Order of two Bloch levels at Γ in a square lattice with plane group p4mm

A particle in the infinite continuum has H = −∇² + V, with

V = 0.1 C₁ − 0.1 C₂
C₁ = cos x + cos y
C₂ = cos 2x cos 2y

Lengths are in units of a/2π and energies of (2πħ/a)²/2m, for a square of side a. Reciprocal vectors G = (h, j) have integer entries, and |G|² = h² + j².

At Bloch vector k = (0, 0), sector A is even under (x, y) → (−x, y), and odd under (−y, −x). Sector B is even under (x, −y), and odd under (−x, y). Bound their lowest levels, E_A and E_B, and Δ = E_B − E_A.

Bounds are rounded outwards (lower ones down, upper ones up). Percentages and bounds on Δ come from the printed numbers.

Term by term, V ≥ v = −(0.1×2 + 0.1×1) = −0.3.

Sector A has symmetrized waves of kinetic energy 1, 4, 5, …, of which six are needed.

function | kinetic energy t | mean square
f₁ = cos x − cos y | 1 | 1
f₂ = cos 2x − cos 2y | 4 | 1
f₃ = cos 2x cos y − cos x cos 2y | 5 | 1/2
f₄ = cos 3x − cos 3y | 9 | 1
f₅ = cos 3x cos 2y − cos 2x cos 3y | 13 | 1/2
f₆ = cos 4x cos 2y − cos 2x cos 4y | 20 | 1/2

C₁f₁ = (1/2) f₂
C₂f₁ = −(1/2) f₃ + (1/2) f₅
Vf₁ = 0.05 f₂ + 0.05 f₃ − 0.05 f₅
C₁f₂ = (1/2) f₁ + f₃ + (1/2) f₄
C₂f₂ = −(1/2) f₂ + (1/2) f₆
Vf₂ = 0.05 f₁ + 0.05 f₂ + 0.1 f₃ + 0.05 f₄ − 0.05 f₆

So f₁ has energy θ = 1, and squared couplings (after normalization) w₂ = 0.05² = 0.0025, w₃ = 0.05²/2 = 0.00125 and w₅ = 0.05²/2 = 0.00125. Orthogonal to f₁ and f₂, H ≥ t + v ≥ 5 − 0.3 = 4.7. So E = 0.9987 is a lower bound if the Schur complement of H − E on f₁ and f₂ is nonnegative. Each other function lowers that by at most the product of its couplings over t + v − E, which leaves [[a, b], [b, c]], with
a = 0.0013 − 0.00125/3.7013 − 0.00125/11.7013 ≥ 0.00085
c = 3.0513 − 0.005/3.7013 − 0.0025/7.7013 − 0.00125/18.7013 ≥ 3.04955
|b| = |0.05 − 0.0025/3.7013| ≤ 0.04933
As a > 0 and ac ≥ b², E_A ≥ 0.9987. From above, f₁ + u f₂ has energy (1 + 0.1 u + 4.05 u²)/(1 + u²), and u = −0.016 gives E_A ≤ 0.9992.

Sector B starts at t = 1, 2, 4, …, of which nine are needed.

function | t | mean square
g₁ = sin x | 1 | 1/2
g₂ = sin x cos y | 2 | 1/4
g₃ = sin 2x | 4 | 1/2
g₄ = sin 2x cos y | 5 | 1/4
g₅ = sin x cos 2y | 5 | 1/4
g₆ = sin 3x cos y | 10 | 1/4
g₇ = sin x cos 3y | 10 | 1/4
g₈ = sin 3x cos 2y | 13 | 1/4
g₉ = sin 3x cos 3y | 18 | 1/4

C₁g₁ = g₂ + (1/2) g₃
C₂g₁ = −(1/2) g₅ + (1/2) g₈
Vg₁ = 0.1 g₂ + 0.05 g₃ + 0.05 g₅ − 0.05 g₈
C₁g₂ = (1/2) g₁ + (1/2) g₄ + (1/2) g₅
C₂g₂ = −(1/4) g₂ + (1/4) g₆ − (1/4) g₇ + (1/4) g₉
Vg₂ = 0.05 g₁ + 0.025 g₂ + 0.05 g₄ + 0.05 g₅ − 0.025 g₆ + 0.025 g₇ − 0.025 g₉

Here θ = 1, and w₂ = 0.1²/2 = 0.005, w₃ = 0.05² = 0.0025, w₅ = 0.05²/2 = 0.00125 and w₈ = 0.05²/2 = 0.00125. Keeping g₁ and g₂, with E = 0.9938 below 4 − 0.3:
a = 0.0062 − 0.0025/2.7062 − 0.00125/3.7062 − 0.00125/11.7062 ≥ 0.00483
c = 0.5156 − 0.0025/3.7062 − 0.000625/8.7062 − 0.0003125/16.7062 ≥ 0.51483
|b| = |0.05 − 0.00125/3.7062| ≤ 0.04967
As a > 0 and ac ≥ b², E_B ≥ 0.9938. From above, g₁ + u g₂ has energy (1 + 0.1 u + 1.0125 u²)/(1 + 0.5 u²), and u = −0.097 gives E_B ≤ 0.9952.

So far −0.0054 ≤ Δ ≤ −0.0035, which already puts B lower. Now let P project on a sector's n functions of least kinetic energy, listed above or not. Ritz's upper bound ignores the rest. Schur's lower bound keeps the couplings to them, but lowers V to −0.3 among them. Aronszajn's lowers W = V + 0.3 ≥ 0 to WP(PWP)⁻¹PW, and also bounds the second level, which Temple's inequality needs.

sector | n | Ritz (upper) | Schur | Aronszajn | Temple | (upper − best lower)/splitting | time
A | 1 | 1.0000 | 0.9986 | 0.9986 | 0.9981 | 29% | 4 ms
A | 3 | 0.99889 | 0.99878 | 0.99878 | 0.99847 | 2.3% | 2 ms
A | 7 | 0.99878396 | 0.99878391 | 0.99878391 | 0.99878373 | 0.0010% | 3 ms
B | 1 | 1.0000 | 0.9915 | 0.9918 | 0.9861 | 170% | 5 ms
B | 3 | 0.99432 | 0.99393 | 0.99393 | 0.99210 | 8.1% | 3 ms
B | 7 | 0.99406 | 0.99395 | 0.99395 | 0.99284 | 2.3% | 3 ms
B | 17 | 0.99395377 | 0.99395376 | 0.99395376 | 0.99395371 | 0.00021% | 4 ms

Hence −0.00483020 ≤ Δ ≤ −0.00483014, and B is lower. Among all the levels at this k (uncertified), E_B is shared by bands 2 and 3.

First-order perturbation theory gives Δ = 0, missing the splitting. Second order gives 1 − 0.0025/3 − 0.00125/4 − 0.00125/12 ≈ 0.998750 for A, which is provably too low, by about 0.70% of |Δ|. For B it gives 1 − 0.005/1 − 0.0025/3 − 0.00125/4 − 0.00125/12 ≈ 0.993750, which is provably too low, by about 4.2% of |Δ|.

Against E_A ≈ 0.99878392 (from a more precise calculation), at n = 3 the Ritz value, 0.99888824, is 0.00010432 too high and the Schur bound, 0.99878124, is 0.00000268 too low. The omitted part of the state has mean kinetic energy 13 and mean potential −0.0006 (uncertified), where the bound assumes −0.3. Giving every omitted function the least of their kinetic energies, 9, makes the Schur bound 0.99872574, which multiplies its error by 22.